Do the charges −1, −1.05 and 3/2 bind at masses 1, 0.8 and 4?

In the 3D continuum (ħ = 1), three particles with masses 1, 0.8 and 4 and charges −1, −1.05 and 3/2 have
H = p₁²/2 + 5p₂²/8 + p₃²/8 + 1.05/r₁₂ − 3/(2r₁₃) − 1.575/r₂₃.
E is the bottom of the spectrum at zero total momentum.

Final and intermediate bounds are rounded outwards (lower ones down, upper ones up), with their coefficients rounded in the safe direction and the masses around a fixed centre up. Percentages come from the printed numbers.

1. The threshold. The atom 13 has reduced mass 0.8 and energy −0.9 and the atom 23 has reduced mass 2/3 and energy −0.826875, so binding means E < −0.9. Far away, particle 2 feels −0.525/r, which guarantees some binding but not how much.

2. One exponential. Any state's mean energy bounds E from above. Put r₁₂ = x + y, r₁₃ = x + z, r₂₃ = y + z, with volume r₁₂r₁₃r₂₃ dx dy dz. For the weight exp(−αx − βy − γz), let Π = αβγ. In units of 1/Π³, the overlap (the integral of 1) is 2(α + β + γ)(αβ + αγ + βγ) − 4Π, and the integral of 1/r₁₂ is 2α²β² + (α + β + γ)Π. By parts, ψ = e^(−F) has ⟨p²⟩ = ⟨∇²F⟩/2. Between two exponentials with exponents a, b and a′, b′ at a particle, its p² gives (a + b)(a′ + b′) − (ab′ + a′b)(1 − cos θ), with θ the angle there, and the integral of 1 − cos θ₁ is 4α²(β + γ). Take ψ = exp(r₁₂/2 − 4r₁₃ − 3r₂₃).
ψ² has (α, β, γ) = (7, 5, 14), Π = 490 and overlap 2·26·203 − 4·490 = 8596. 1/r₁₂ gives 2·35² + 12740 = 15190, 1/r₁₃ gives 2·98² + 12740 = 31948 and 1/r₂₃ gives 2·70² + 12740 = 22540.
Then p₁² gives −(1/2)·15190 + 4·31948 = 120197, p₂² gives −(1/2)·15190 + 3·22540 = 60025 and p₃² gives 4·31948 + 3·22540 = 195412. The kinetic energy is (1/2)·120197 + (5/8)·60025 + (1/8)·195412 = 976325/8 and the net attraction is −1.05·15190 + (3/2)·31948 + 1.575·22540 = 67473.
Multiplying the exponents by λ gives ⟨H⟩ ≤ 14.1974λ² − 7.84934λ. At λ ≈ 0.2764, E ≤ −7.84934²/(4·14.1974) ≤ −1.0849. That is 20.5% below −0.9.

3. Two exponentials. Take ψ = φ + 0.9χ, with φ = exp(r₁₂ − 5r₁₃ − 7r₂₃) and χ = exp(−7r₁₃ − 3r₂₃).
φ² has (α, β, γ) = (8, 12, 24), Π = 2304 and overlap 2·44·576 − 4·2304 = 41472. 1/r₁₂ gives 2·96² + 101376 = 119808, 1/r₁₃ gives 2·192² + 101376 = 175104 and 1/r₂₃ gives 2·288² + 101376 = 267264.
Then p₁² gives −119808 + 5·175104 = 755712, p₂² gives −119808 + 7·267264 = 1751040 and p₃² gives 5·175104 + 7·267264 = 2746368. The kinetic energy is (1/2)·755712 + (5/8)·1751040 + (1/8)·2746368 = 1815552 and the net attraction is −1.05·119808 + (3/2)·175104 + 1.575·267264 = 557798.4.
φχ has (α, β, γ) = (11, 9, 22), Π = 2178 and overlap 2·42·539 − 4·2178 = 36564. 1/r₁₂ gives 2·99² + 91476 = 111078, 1/r₁₃ gives 2·242² + 91476 = 208604 and 1/r₂₃ gives 2·198² + 91476 = 169884. The three 1 − cos θ give 15004, 10692 and 38720.
Then p₁² gives 28·36564 + 7·15004 = 1128820, p₂² gives 18·36564 + 3·10692 = 690228 and p₃² gives 120·36564 − 64·38720 = 1909600. The kinetic energy is (1/2)·1128820 + (5/8)·690228 + (1/8)·1909600 = 2469005/2 and the net attraction is −1.05·111078 + (3/2)·208604 + 1.575·169884 = 463841.4.
χ² has (α, β, γ) = (14, 6, 20), Π = 1680 and overlap 2·40·484 − 4·1680 = 32000. 1/r₁₂ gives 2·84² + 67200 = 81312, 1/r₁₃ gives 2·280² + 67200 = 224000 and 1/r₂₃ gives 2·120² + 67200 = 96000.
Then p₁² gives 7·224000 = 1568000, p₂² gives 3·96000 = 288000 and p₃² gives 7·224000 + 3·96000 = 1856000. The kinetic energy is (1/2)·1568000 + (5/8)·288000 + (1/8)·1856000 = 1196000 and the net attraction is −1.05·81312 + (3/2)·224000 + 1.575·96000 = 401822.4.
Relative to φ², the other two have the weights 1.8·(128/121)³ ≈ 2.130818 and 0.81·(48/35)³ ≈ 2.089318. The sums are about 186241.4 for the norm, 6944876 for the kinetic energy and 2385695 for the attraction.
Multiplying the exponents by λ gives ⟨H⟩ ≤ 37.2897λ² − 12.8096λ. At λ ≈ 0.1718, E ≤ −12.8096²/(4·37.2897) ≤ −1.1000.

4. Bazley's lower bound. Since p₃² = (p₁ + p₂)² = p₁²/6 − p₂²/5 + 1.2((5/6)p₁ + p₂)², the kinetic energy is at least that of masses 0.96 and 5/6 around a fixed centre. Without 1.05/r₁₂ the ground state is exp(−1.44r₁₃ − 21r₂₃/16), at −1.08 − 1.03359375 = −2.11359375, and the next level is 3969/5120 higher. The bare ground state has ⟨r₁₂⟩ = 3/2.88 + 3/(21/8) − (3·1.44² + 7·1.44·(21/16) + 3·(21/16)²)/(2·2.7525³) ≤ 1.595, so by Cauchy–Schwarz 1.05/r₁₂ is at least 1.05/1.595 times its projector. That lifts this one state and leaves the next level where it is.
E ≥ −2.11359375 + min(1.05/1.595, 3969/5120) ≥ −1.4553.

Result: −1.4553 ≤ E ≤ −1.1000. The system is bound by at least 1.1000 − 0.9 = 0.2, or about 22.2% of the atom's binding energy. A large basis gives −1.1085 (uncertified), so the proof finds about 96% of the binding.
Step 3's state has ⟨1/r₁₂⟩ ≤ 0.486, ⟨1/r₁₃⟩ ≈ 1.00 and ⟨1/r₂₃⟩ ≈ 0.765. So it stays below −0.9 while the coefficient of 1/r₁₂ is under 1.05 + 0.2/0.486 ≥ 1.46.

Second case. Three particles with masses 1, 0.8 and 4 and charges −1, −1.1 and 3/2 have
H = p₁²/2 + 5p₂²/8 + p₃²/8 + 1.1/r₁₂ − 3/(2r₁₃) − 1.65/r₂₃.

1. The threshold. The atom 13 has reduced mass 0.8 and energy −0.9 and the atom 23 has reduced mass 2/3 and energy −0.9075, so binding means E < −0.9075. Far away, particle 1 feels −0.4/r, which guarantees some binding but not how much.

2. One exponential. Take ψ = exp(r₁₂/2 − 7r₁₃/2 − 3r₂₃).
ψ² has (α, β, γ) = (6, 5, 13), Π = 390 and overlap 2·24·173 − 4·390 = 6744. 1/r₁₂ gives 2·30² + 9360 = 11160, 1/r₁₃ gives 2·78² + 9360 = 21528 and 1/r₂₃ gives 2·65² + 9360 = 17810.
Then p₁² gives −(1/2)·11160 + (7/2)·21528 = 69768, p₂² gives −(1/2)·11160 + 3·17810 = 47850 and p₃² gives (7/2)·21528 + 3·17810 = 128778. The kinetic energy is (1/2)·69768 + (5/8)·47850 + (1/8)·128778 = 161775/2 and the net attraction is −1.1·11160 + (3/2)·21528 + 1.65·17810 = 98805/2.
Multiplying the exponents by λ gives ⟨H⟩ ≤ 11.9940λ² − 7.32540λ. At λ ≈ 0.3054, E ≤ −7.32540²/(4·11.9940) ≤ −1.1185. That is 23.3% below −0.9075.

3. Two exponentials. Take ψ = φ + 2χ/3, with φ = exp(r₁₂ − 5r₁₃ − 7r₂₃) and χ = exp(−8r₁₃ − 3r₂₃).
φ² has (α, β, γ) = (8, 12, 24), Π = 2304 and overlap 2·44·576 − 4·2304 = 41472. 1/r₁₂ gives 2·96² + 101376 = 119808, 1/r₁₃ gives 2·192² + 101376 = 175104 and 1/r₂₃ gives 2·288² + 101376 = 267264.
Then p₁² gives −119808 + 5·175104 = 755712, p₂² gives −119808 + 7·267264 = 1751040 and p₃² gives 5·175104 + 7·267264 = 2746368. The kinetic energy is (1/2)·755712 + (5/8)·1751040 + (1/8)·2746368 = 1815552 and the net attraction is −1.1·119808 + (3/2)·175104 + 1.65·267264 = 571852.8.
φχ has (α, β, γ) = (12, 9, 23), Π = 2484 and overlap 2·44·591 − 4·2484 = 42072. 1/r₁₂ gives 2·108² + 109296 = 132624, 1/r₁₃ gives 2·276² + 109296 = 261648 and 1/r₂₃ gives 2·207² + 109296 = 194994. The three 1 − cos θ give 18432, 11340 and 44436.
Then p₁² gives 32·42072 + 8·18432 = 1493760, p₂² gives 18·42072 + 3·11340 = 791316 and p₃² gives 132·42072 − 71·44436 = 2398548. The kinetic energy is (1/2)·1493760 + (5/8)·791316 + (1/8)·2398548 = 1541271 and the net attraction is −1.1·132624 + (3/2)·261648 + 1.65·194994 = 568325.7.
χ² has (α, β, γ) = (16, 6, 22), Π = 2112 and overlap 2·44·580 − 4·2112 = 42592. 1/r₁₂ gives 2·96² + 92928 = 111360, 1/r₁₃ gives 2·352² + 92928 = 340736 and 1/r₂₃ gives 2·132² + 92928 = 127776.
Then p₁² gives 8·340736 = 2725888, p₂² gives 3·127776 = 383328 and p₃² gives 8·340736 + 3·127776 = 3109216. The kinetic energy is (1/2)·2725888 + (5/8)·383328 + (1/8)·3109216 = 1991176 and the net attraction is −1.1·111360 + (3/2)·340736 + 1.65·127776 = 599438.4.
Relative to φ², the other two have the weights (4/3)·(64/69)³ ≈ 1.0639749 and (4/9)·(12/11)³ ≈ 0.57700977. The sums are about 110811.55 for the norm, 4604353.7 for the kinetic energy and 1522418.9 for the attraction.
Multiplying the exponents by λ gives ⟨H⟩ ≤ 41.5513λ² − 13.7388λ. At λ ≈ 0.1653, E ≤ −13.7388²/(4·41.5513) ≤ −1.1356.

4. Bazley's lower bound. Since p₃² = (p₁ + p₂)² = p₁²/10 − p₂²/9 + (10/9)(0.9p₁ + p₂)², the kinetic energy is at least that of masses 0.976 and 9/11 around a fixed centre. Without 1.1/r₁₂ the ground state is exp(−1.464r₁₃ − 1.35r₂₃), at −1.098 − 1.11375 = −2.21175, and the next level is 0.8235 higher. The bare ground state has ⟨r₁₂⟩ = 3/2.928 + 3/2.7 − (3·1.464² + 7·1.464·1.35 + 3·1.35²)/(2·2.814³) ≤ 1.559, so by Cauchy–Schwarz 1.1/r₁₂ is at least 1.1/1.559 times its projector.
E ≥ −2.21175 + min(1.1/1.559, 0.8235) ≥ −1.5062.

Result: −1.5062 ≤ E ≤ −1.1356. The system is bound by at least 1.1356 − 0.9075 = 0.2281, or about 25.1% of the atom's binding energy. A large basis gives −1.1447 (uncertified), so the proof finds about 96% of the binding.
Step 3's state has ⟨1/r₁₂⟩ ≤ 0.486, ⟨1/r₁₃⟩ ≈ 0.970 and ⟨1/r₂₃⟩ ≈ 0.818. So it stays below −0.9075 while the coefficient of 1/r₁₂ is under 1.1 + 0.2281/0.486 ≥ 1.56.